From D towards DQG, one inequality at a time: HNNHNH, (8e, 8o)

The model geometry is planar C2v, with these bond lengths in Å: N1–N2, N2–N3 1.27; N1–H1, N3–H3 1.02; N2–H2 1.02. Angles: N3–N2–N1 136°, H1–N1–N2 107°. Dihedral: N3–N2–N1–H1 0°. H is the Coulomb Hamiltonian of 8 electrons in the 8 natural orbitals of a ¹A₁ CASSCF/cc-pVDZ solution, with 8 inner orbitals (4 a₁, 1 b₁, 3 b₂) kept full. This finite model is defined by its integrals in double precision, and its lower bounds say nothing about the continuum.

Orbitals (C2v labels; main atomic weights):
1 (a₁): σ(N–N, N–H); N2 2s 54%, N1/N3 2p 36%
2 (a₁): σ(N2–H2); N2 2p 59%, H2 1s 28%
3 (b₂): σ(N–N); N1/N3 2p 53%, N2 2p 44%
4 (a₂): nonbonding π; N1/N3 2p 98%
5 (b₁): π*(N–N); N1/N3 2p 63%, N2 2p 34%
6 (a₁): σ*(N–N); N1/N3 2p 43%, N2 2p 21%, N2 2s 21%
7 (a₁): σ*(N2–H2); H2 1s 54%, N2 2s 20%
8 (b₂): σ*(N–N); N2 2p 41%, N1/N3 2p 36%

The determinant Φ with occupations |22220000⟩ lies at −164.9796 hartree. E is H's lowest singlet eigenvalue, in millihartree (mEh) from there, and −E will be called the correlation energy. Starting from the D lower bound, how much does each short violated inequality of type Q or G buy?

Energy bounds are rounded outwards (lower ones down, upper ones up). The gaps and percentages that follow come from the printed numbers.

⟨H⟩ is linear in the one- and two-electron density matrices (the moments), so its minimum under conditions that every state obeys is a lower bound, here certified in interval arithmetic. The minimizing moments are called the optimum. With annihilators a, occupations n = a†a and their total N, ⟨B†B⟩ ≥ 0 for any linear combination B of monomials aa (D), a†a† (Q) or a†a (G). The moments are spin-invariant, and obey the sum rules ⟨X(N − 8)⟩ = ⟨XS_z⟩ = 0 for X = 1 or a†a.

Full CI (480 ¹A₁ functions) gives a state Ψ with the leading weights |22220000⟩ 0.909, |22202000⟩ 0.057, |22111100⟩ 0.0070, |20220020⟩ 0.0044, |22020002⟩ 0.0025, |12120101⟩ 0.0024 and occupations 1.987, 1.978, 1.976, 1.873, 0.127, 0.024, 0.019, 0.015. Ψ proves E ≤ −126.45 and is numerically exact, so a lower bound's gap to that is its own slack. D gives E ≥ −4743.8, a gap of 3652% of the correlation energy, and DQG gives E ≥ −141.16 (12%, in 0.1 s). Each step below finds a few monomials that expose a violation in the last optimum, imposes the condition on all their combinations (a small block of its matrix), and minimizes again. Progress is given as a share of the way from D to DQG. Moments are uncertified, and those of the D optimum include the occupations 3.645, 0.125, 3.872, 0.002, 0.002, 0.245, 0.023, 0.085.

Step 1. The optimum violates G on orbitals 1 [σ(N–N, N–H)] and 3 [σ(N–N)]. Take B₁ = a†₁↑a₃↓ and B₂ = a†₃↑a₁↓.
rounded mean of | Ψ | D
B₁†B₁ = (1−n₁↑)n₃↓ = n₃↓ − n₁↑n₃↓ | 0.004 | −0.744
B₂†B₂ = n₁↓(1−n₃↑) = n₁↓ − n₁↓n₃↑ | 0.010 | −0.858
B₁†B₂ = a†₃↓a₁↑a†₃↑a₁↓ = −a†₃↑a†₃↓a₁↓a₁↑ | −0.002 | 4.472
The last column's −0.858 for B₂ is already impossible, and the cross term makes it worse. For B = B₁ − B₂, ⟨B†B⟩ = −0.744 − 0.858 − 2×4.472 = −10.546, against 0.018 in Ψ. Then E ≥ −3603.8, up by 1140.0, and 25% of the way.

Step 2. The optimum violates G on orbitals 1 [σ(N–N, N–H)] and 2 [σ(N2–H2)]. For B = a†₁↑a₂↑, B†B = (1−n₁↑)n₂↑ = n₂↑ − n₁↑n₂↑ has the mean 0.006 in Ψ, but −1.793 in that optimum. Then E ≥ −3356.5, up by 247.3, and 30% of the way.

Step 3. The optimum violates G on orbital 3 [σ(N–N)]. For B = a†₃↑a₃↓, B†B = (1−n₃↑)n₃↓ = n₃↓ − n₃↑n₃↓ has the mean 0.007 in Ψ, but −1.994 in that optimum. Then E ≥ −3060.6, up by 295.9, and 37% of the way.

Step 4. The optimum violates G on orbital 1 [σ(N–N, N–H)]. For B = a†₁↑a₁↓, B†B = (1−n₁↑)n₁↓ = n₁↓ − n₁↑n₁↓ has the mean 0.004 in Ψ, but −1.424 in that optimum. Then E ≥ −2952.0, up by 108.6, and 39% of the way.

Step 5. The optimum violates G on orbitals 1 [σ(N–N, N–H)] and 4 [nonbonding π]. For B = a†₁↑a₄↓, B†B = (1−n₁↑)n₄↓ = n₄↓ − n₁↑n₄↓ has the mean 0.006 in Ψ, but −0.961 in that optimum. Then E ≥ −2920.6, up by 31.4, and 40% of the way.

Step 6. The optimum violates G on orbitals 1 [σ(N–N, N–H)], 2 [σ(N2–H2)] and 3 [σ(N–N)]. Take B₁ = a†₃↑a₁↓ and B₂ = a†₂↑a₃↓.
rounded mean of | Ψ | after step 5
B₁†B₁ = n₁↓(1−n₃↑) = n₁↓ − n₁↓n₃↑ | 0.010 | 0.000
B₂†B₂ = (1−n₂↑)n₃↓ = n₃↓ − n₂↑n₃↓ | 0.010 | −0.150
B₁†B₂ = a†₁↓a₃↑a†₂↑a₃↓ = a†₁↓a†₂↑a₃↓a₃↑ | 0.001 | −0.983
The last column's −0.150 for B₂ is already impossible, and the cross term makes it worse. For B = B₁ + B₂, ⟨B†B⟩ = 0.000 − 0.150 − 2×0.983 = −2.116, against 0.022 in Ψ. Then E ≥ −2782.7, up by 137.9, and 43% of the way.

Step 7. The optimum violates G on orbitals 1 [σ(N–N, N–H)], 3 [σ(N–N)], 4 [nonbonding π] and 5 [π*(N–N)]. Take B₁ = a†₃↑a₅↓ and B₂ = a†₁↑a₄↓.
rounded mean of | Ψ | after step 6
B₁†B₁ = (1−n₃↑)n₅↓ = n₅↓ − n₃↑n₅↓ | 0.003 | 0.199
B₂†B₂ = (1−n₁↑)n₄↓ = n₄↓ − n₁↑n₄↓ | 0.006 | 0.000
B₁†B₂ = a†₅↓a₃↑a†₁↑a₄↓ = −a†₁↑a†₅↓a₄↓a₃↑ | 0.000 | 1.147
In the last column B₂ has a mean square of about zero, which by Cauchy–Schwarz leaves no room for such a cross term. For B = B₁ − B₂, ⟨B†B⟩ = 0.199 + 0.000 − 2×1.147 = −2.095, against 0.009 in Ψ. Then E ≥ −2607.3, up by 175.4, and 46% of the way.

Step 8. The optimum violates G on orbitals 1 [σ(N–N, N–H)] and 2 [σ(N2–H2)]. Take B₁ = a†₂↑a₂↓ and B₂ = a†₁↑a₂↓.
rounded mean of | Ψ | after step 7
B₁†B₁ = (1−n₂↑)n₂↓ = n₂↓ − n₂↑n₂↓ | 0.004 | −0.336
B₂†B₂ = (1−n₁↑)n₂↓ = n₂↓ − n₁↑n₂↓ | 0.004 | −0.447
B₁†B₂ = −n₂↓a†₁↑a₂↑ | −0.001 | 1.125
The last column's −0.447 for B₂ is already impossible, and the cross term makes it worse. For B = B₁ − B₂, ⟨B†B⟩ = −0.336 − 0.447 − 2×1.125 = −3.033, against 0.010 in Ψ. Then E ≥ −2478.9, up by 128.4, and 49% of the way.

Step 9. The optimum violates Q on orbitals 1 [σ(N–N, N–H)] and 3 [σ(N–N)]. Take B₁ = a†₁↑a†₃↓ and B₂ = a†₁↓a†₃↑.
rounded mean of | Ψ | after step 8
B₁†B₁ = (1−n₁↑)(1−n₃↓) = 1 − n₁↑ − n₃↓ + n₁↑n₃↓ | 0.002 | −0.207
B₂†B₂ = (1−n₁↓)(1−n₃↑) = 1 − n₁↓ − n₃↑ + n₁↓n₃↑ | 0.002 | −0.207
B₁†B₂ = a₃↓a₁↑a†₁↓a†₃↑ = a†₁↓a†₃↑a₃↓a₁↑ | −0.001 | 0.699
The last column's −0.207 for B₁ is already impossible, and the cross term makes it worse. For B = B₁ − B₂, ⟨B†B⟩ = −0.207 − 0.207 − 2×0.699 = −1.812, against 0.006 in Ψ. Then E ≥ −2301.9, up by 177.0, and 53% of the way.

Step 10. The optimum violates G on orbitals 1 [σ(N–N, N–H)], 2 [σ(N2–H2)] and 4 [nonbonding π]. Take B₁ = a†₁↑a₄↑ and B₂ = a†₂↑a₄↑.
rounded mean of | Ψ | after step 9
B₁†B₁ = (1−n₁↑)n₄↑ = n₄↑ − n₁↑n₄↑ | 0.006 | −0.150
B₂†B₂ = (1−n₂↑)n₄↑ = n₄↑ − n₂↑n₄↑ | 0.010 | −0.185
B₁†B₂ = −n₄↑a†₂↑a₁↑ | 0.000 | −0.767
The last column's −0.185 for B₂ is already impossible, and the cross term makes it worse. For B = B₁ + B₂, ⟨B†B⟩ = −0.150 − 0.185 − 2×0.767 = −1.869, against 0.016 in Ψ. Then E ≥ −2234.8, up by 67.1, and 55% of the way.

Some later steps, taken in the same way:
step | type | the block's lowest eigenvalue | E ≥ | of the way | gap over −E
15 | G | −0.55 | −1934.9 | 61% | 1430%
20 | G | −0.49 | −1694.5 | 66% | 1240%
30 | G | −0.31 | −1384.3 | 73% | 995%
40 | G | −0.21 | −1201.0 | 77% | 850%

At step 10, withdrawing the block of step 1, 2, 3, 4, 5, 6, 7, 8, 9 or 10 would cost 294.9, 51.0, 4.4, 42.1, under 0.1, 228.9, 120.9, 93.9, 236.4 or 67.1 mEh. After step 40, the whole matrices still have an eigenvalue of −0.51 in Q and −1.8 in G.